Ising complete graph of seven spins with a uniform cavity mode

With Pauli matrices X, Y, Z, and no cut-off on the quanta, whose energy is the unit,
H = h + a†a + gV(a + a†), g = 0.3,
h = 0.5(X₁ + X₂ + X₃ + X₄ + X₅ + X₆ + X₇) + 0.25(Z₁Z₂ + Z₁Z₃ + Z₁Z₄ + Z₁Z₅ + Z₁Z₆ + Z₁Z₇ + Z₂Z₃ + Z₂Z₄ + Z₂Z₅ + Z₂Z₆ + Z₂Z₇ + Z₃Z₄ + Z₃Z₅ + Z₃Z₆ + Z₃Z₇ + Z₄Z₅ + Z₄Z₆ + Z₄Z₇ + Z₅Z₆ + Z₅Z₇ + Z₆Z₇),
V = Z₁ + Z₂ + Z₃ + Z₄ + Z₅ + Z₆ + Z₇.
Enclose the lowest energy E.

Bounds are rounded outwards (lower ones down, upper ones up). Gaps come from the printed numbers.

h has the lowest level −3.8075. With |A|² = A†A, dropping |a + gV|² leaves h − 0.09V² ≥ −4.169, where
V² = 7 + 2(Z₁Z₂ + Z₁Z₃ + Z₁Z₄ + Z₁Z₅ + Z₁Z₆ + Z₁Z₇ + Z₂Z₃ + Z₂Z₄ + Z₂Z₅ + Z₂Z₆ + Z₂Z₇ + Z₃Z₄ + Z₃Z₅ + Z₃Z₆ + Z₃Z₇ + Z₄Z₅ + Z₄Z₆ + Z₄Z₇ + Z₅Z₆ + Z₅Z₇ + Z₆Z₇).
The bound ignores the commutators
C = [h, V] = −i(Y₁ + Y₂ + Y₃ + Y₄ + Y₅ + Y₆ + Y₇),
D = [V, C] = −2(X₁ + X₂ + X₃ + X₄ + X₅ + X₆ + X₇),
C†C = 7 + 2(Y₁Y₂ + Y₁Y₃ + Y₁Y₄ + Y₁Y₅ + Y₁Y₆ + Y₁Y₇ + Y₂Y₃ + Y₂Y₄ + Y₂Y₅ + Y₂Y₆ + Y₂Y₇ + Y₃Y₄ + Y₃Y₅ + Y₃Y₆ + Y₃Y₇ + Y₄Y₅ + Y₄Y₆ + Y₄Y₇ + Y₅Y₆ + Y₅Y₇ + Y₆Y₇).

Eigenstates have ⟨[H, Va]⟩ = ⟨(C − V)a − gV²⟩ = 0. Adding cg times this and its adjoint turns the square into |a + g(1 − c)V − gcC|², and leaves h − g²[(1 + c²)V² − c(1 − c)D + c²C†C]. Its lowest level, a lower bound on E for any c, is at least −4.039 at c = 0.15, −4.022 at 0.2, −4.017 at 0.25, −4.026 at 0.3 and −4.083 at 0.4 (near the best of eleven values tried, 50 ms in all). For c = 0.25 the operator is
h − 0.095625V² + 0.016875D − 0.005625C†C = −0.70875 + 0.46625(X₁ + X₂ + X₃ + X₄ + X₅ + X₆ + X₇) − 0.01125(Y₁Y₂ + Y₁Y₃ + Y₁Y₄ + Y₁Y₅ + Y₁Y₆ + Y₁Y₇ + Y₂Y₃ + Y₂Y₄ + Y₂Y₅ + Y₂Y₆ + Y₂Y₇ + Y₃Y₄ + Y₃Y₅ + Y₃Y₆ + Y₃Y₇ + Y₄Y₅ + Y₄Y₆ + Y₄Y₇ + Y₅Y₆ + Y₅Y₇ + Y₆Y₇) + 0.05875(Z₁Z₂ + Z₁Z₃ + Z₁Z₄ + Z₁Z₅ + Z₁Z₆ + Z₁Z₇ + Z₂Z₃ + Z₂Z₄ + Z₂Z₅ + Z₂Z₆ + Z₂Z₇ + Z₃Z₄ + Z₃Z₅ + Z₃Z₆ + Z₃Z₇ + Z₄Z₅ + Z₄Z₆ + Z₄Z₇ + Z₅Z₆ + Z₅Z₇ + Z₆Z₇).

The adiabatic bound works with the coordinate q = (a + a†)/2 instead. The zero-point energy of an oscillator of frequency κ gives a†a ≥ (1 − κ²)q² − (1 − κ)/2, and what is left can be minimized at each q. The lowest level of h + 0.6qV is concave in q, so it lies above its chords, and its slope is at most 4.2 in size. At q = 0, ±0.4, …, ±2.8 it is at least −3.808, −3.901, −4.181, −4.645, −5.291, −6.112, −7.101, −8.247. With κ = 0.6 the worst piece is −3.808 − 0.2325q + 0.64q² − 0.2, at q ≈ 0.182, so E ≥ −4.030. A finer and wider grid gives −3.990 at κ = 0.65, and a coherent state at q = 0 gives E ≤ −3.807.

Ritz gives −3.906 with 1 quantum, −3.9254 with 2, −3.93082 with 4 and −3.9310912 with 8. From below, E ≥ x if every 128×128 pivot Fₙ = h + n − x − (n + 1)g²VFₙ₊₁⁻¹V is positive, where a completed square shows Fₙ ≥ n/2 for large n. With that and Ritz at 27 quanta, E is in [−3.9310917, −3.9310916] (0.4 s). Relative to the shift from h's level (≈ 0.124) the gaps are 192% (square), 69% (commutator) and 48% (adiabatic).

uncertified means | h | V² | D | C†C
lowest level at c = 0 | −3.71 | 5.07 | 13.88 | 9.50
at c = 0.25 | −3.73 | 4.82 | 13.84 | 9.95
Ritz state, with ⟨a†a⟩ ≈ 0.079 | −3.68 | 4.21 | 13.34 | 13.10

As g varies, with the lower bounds on the left:
g | square | commutator (c) | adiabatic (κ) | E | coherent state
0.075 | −3.827 | −3.818 (0.2) | −3.818 (0.98) | [−3.814, −3.813] | −3.807
0.15 | −3.885 | −3.851 (0.25) | −3.848 (0.92) | [−3.834, −3.833] | −3.807
0.225 | −3.992 | −3.912 (0.25) | −3.899 (0.82) | [−3.870, −3.869] | −3.807
0.3 | −4.169 | −4.017 (0.25) | −3.990 (0.65) | [−3.932, −3.931] | −3.807
0.45 | −5.671 | −5.605 (0.1) | −5.830 (0.05) | [−5.399, −5.398] | −5.331
0.6 | −12.701 | −12.692 (0.02) | −13.138 (0) | [−12.644, −12.643] | −12.628